Ternary alloy on the body-centred tetragonal lattice: how to share the energy among clusters

The infinite body-centred tetragonal lattice consists of the integer points (x, y, z) with all three coordinates even or all odd, with metric R² = x² + y² + 3z². Each site holds an atom X, Y or Z. An X or Y has the energy −μ, and a pair of them has V, labelled by its symmetry class and species. Z has no energy.

class | R² | example | pairs per site
1 | 4 | (0,0,0) to (2,0,0) | 2
2 | 5 | (0,0,0) to (1,1,1) | 4

Bound the ground-state energy per site, E₀, for (V₁_XX, V₁_YY, V₁_XY, V₂_XX, V₂_YY, V₂_XY, μ_X, μ_Y) = (8, −4, 3, 2, 6, −1, 9, 4), (4, 4, −4, 1, 2, 2, 5, 6) and (8, 7, 1, 4, 1, 1, 15, 11).

With θ and P the fractions of sites and of ordered pairs that hold those species, the energy per site is E = 2V₁_XX P₁_XX + 2V₁_YY P₁_YY + 4V₁_XY P₁_XY + 4V₂_XX P₂_XX + 4V₂_YY P₂_YY + 8V₂_XY P₂_XY − μ_X θ_X − μ_Y θ_Y. If a cluster's energy ε averages to E over its symmetry images, then E₀ ≥ min ε. Equal shares divide each coefficient by the number of such terms in the cluster. Optimized shares, from a linear program, move weight between terms that are congruent under the lattice's symmetries. Consistent marginals also allow differences of congruent products that are not in H, which average to zero too. Every bound is checked exactly on all states. The clusters need not be nested, and a site's letter also stands for its value.

sites | cluster | terms in θ_X, θ_Y, P₁_XX, P₁_YY, P₁_XY, P₂_XX, P₂_YY, P₂_XY | states up to symmetry
4 | a (0,0,0), b (2,0,0), c (1,−1,1), d (1,1,1) | 4, 4, 2, 2, 4, 4, 4, 8 | 21
6 | a (1,1,−1), b (0,0,0), c (2,0,0), d (0,2,0), e (2,2,0), f (1,1,1) | 6, 6, 4, 4, 8, 8, 8, 16 | 126
8 | a (1,−1,−1), b (1,1,−1), c (0,0,0), d (2,0,0), e (1,−1,1), f (1,1,1), g (0,0,2), k (2,0,2) | 8, 8, 4, 4, 8, 12, 12, 24 | 1035

The 4-site cluster can be checked by hand. The table below lists its states up to symmetry, with their sums of the terms in θ_X, θ_Y, P₁_XX, P₁_YY, P₁_XY, P₂_XX, P₂_YY, P₂_XY, and their energies.
For (8, −4, 3, 2, 6, −1, 9, 4), equal shares for (θ_X, θ_Y, P₁_XX, P₁_YY, P₁_XY, P₂_XX, P₂_YY, P₂_XY) are (−9/4, −1, 8, −4, 3, 2, 6, −1), which gives ε₁ ≥ −41/4.
For (4, 4, −4, 1, 2, 2, 5, 6), equal shares are (−5/4, −3/2, 4, 4, −4, 1, 2, 2), which gives ε₂ ≥ −27/4.
For (8, 7, 1, 4, 1, 1, 15, 11), equal shares are (−15/4, −11/4, 8, 7, 1, 4, 1, 1), which gives ε₃ ≥ −25/4.

abcd | sums of its terms | 4ε₁ | 4ε₂ | 4ε₃
ZZZZ | 0, 0, 0, 0, 0, 0, 0, 0 | 0 | 0 | 0
ZZZX | 1, 0, 0, 0, 0, 0, 0, 0 | −9 | −5 | −15
ZZZY | 0, 1, 0, 0, 0, 0, 0, 0 | −4 | −6 | −11
ZZXX | 2, 0, 1, 0, 0, 0, 0, 0 | 14 | 6 | 2
ZZXY | 1, 1, 0, 0, 1, 0, 0, 0 | −1 | −27 | −22
ZZYY | 0, 2, 0, 1, 0, 0, 0, 0 | −24 | 4 | 6
ZXZX | 2, 0, 0, 0, 0, 1, 0, 0 | −10 | −6 | −14
ZXZY | 1, 1, 0, 0, 0, 0, 0, 1 | −17 | −3 | −22
ZXXX | 3, 0, 1, 0, 0, 2, 0, 0 | 21 | 9 | 19
ZXXY | 2, 1, 0, 0, 1, 1, 0, 1 | −6 | −20 | −17
ZXYY | 1, 2, 0, 1, 0, 0, 0, 2 | −41 | 15 | −1
ZYZY | 0, 2, 0, 0, 0, 0, 1, 0 | 16 | −4 | −18
ZYXX | 2, 1, 1, 0, 0, 0, 0, 2 | 2 | 16 | −1
ZYXY | 1, 2, 0, 0, 1, 0, 1, 1 | 15 | −17 | −25
ZYYY | 0, 3, 0, 1, 0, 0, 2, 0 | 20 | 14 | 3
XXXX | 4, 0, 2, 0, 0, 4, 0, 0 | 60 | 28 | 68
XXXY | 3, 1, 1, 0, 1, 2, 0, 2 | 21 | 3 | 20
XXYY | 2, 2, 1, 1, 0, 0, 0, 4 | −26 | 42 | 24
XYXY | 2, 2, 0, 0, 2, 1, 1, 2 | 22 | −26 | −16
XYYY | 1, 3, 0, 1, 1, 0, 2, 2 | 15 | 9 | 0
YYYY | 0, 4, 0, 2, 0, 0, 4, 0 | 48 | 40 | 28

For (8, −4, 3, 2, 6, −1, 9, 4), take species X where x + y + z ≡ 0 mod 4; species Z for 2; otherwise species Y (4-site cell). Its moments (θ_X, θ_Y, P₁_XX, P₁_YY, P₁_XY, P₂_XX, P₂_YY, P₂_XY) are (1/4, 1/2, 0, 1/2, 0, 0, 0, 1/4), so E₀ ≤ −41/4. The table gives a lowest state of each cluster under equal shares, and its lower bounds. Gaps, in brackets, are relative to the ordering energy (a uniformly random configuration’s energy minus this one’s), 5/9 + 41/4 = 389/36. Consistent marginals gain nothing over optimized shares on these clusters. An entry “same” repeats the bound to its left.

sites | lowest state | equal | optimized
4 | ZXYY | −41/4 | same
6 | XYYYYX | −53/3 (69%) | −41/4
8 | ZXYYZXYY | −41/4 | same

So E₀ = −41/4. On 6 sites equal shares pick XYYYYX, which, averaged over the cluster's symmetries, gives ⟨bˣ⟩ = 0 but ⟨aˣ⟩ = 1 (aˣ is 1 if a holds X, and otherwise 0), although these are congruent.

For (4, 4, −4, 1, 2, 2, 5, 6), take species Y where x + y + z ≡ 0 mod 4; species X for 2; otherwise species Z (4-site cell). Its moments are (1/4, 1/4, 0, 0, 1/4, 0, 0, 0), so E₀ ≤ −27/4. Gaps, in brackets, are relative to the ordering energy, −5/9 + 27/4 = 223/36. Consistent marginals gain nothing over optimized shares on these clusters.

sites | lowest state | equal | optimized
4 | ZZXY | −27/4 | same
6 | ZXYYXZ | −35/3 (79%) | −27/4
8 | XYZZXYXY | −187/24 (17%) | −27/4

So E₀ = −27/4.

For (8, 7, 1, 4, 1, 1, 15, 11), take species X where x + y + z ≡ 0 mod 4; species Z for 1; otherwise species Y (4-site cell). Its moments are (1/4, 1/2, 0, 0, 1/4, 0, 1/4, 1/8), so E₀ ≤ −25/4. Gaps, in brackets, are relative to the ordering energy, −16/9 + 25/4 = 161/36. Consistent marginals gain nothing over optimized shares on these clusters.

sites | lowest state | equal | optimized
4 | ZYXY | −25/4 | same
6 | ZXYYXZ | −20/3 (9.3%) | same
8 | XYZYZYXY | −79/12 (7.5%) | −25/4

So E₀ = −25/4. On 8 sites equal shares pick XYZYZYXY, which gives ⟨cˣ⟩ = 0 but ⟨aˣ⟩ = 1/2.

The linear programs for the two largest clusters took 0.06 s on 6 sites and 0.5 s on 8 sites.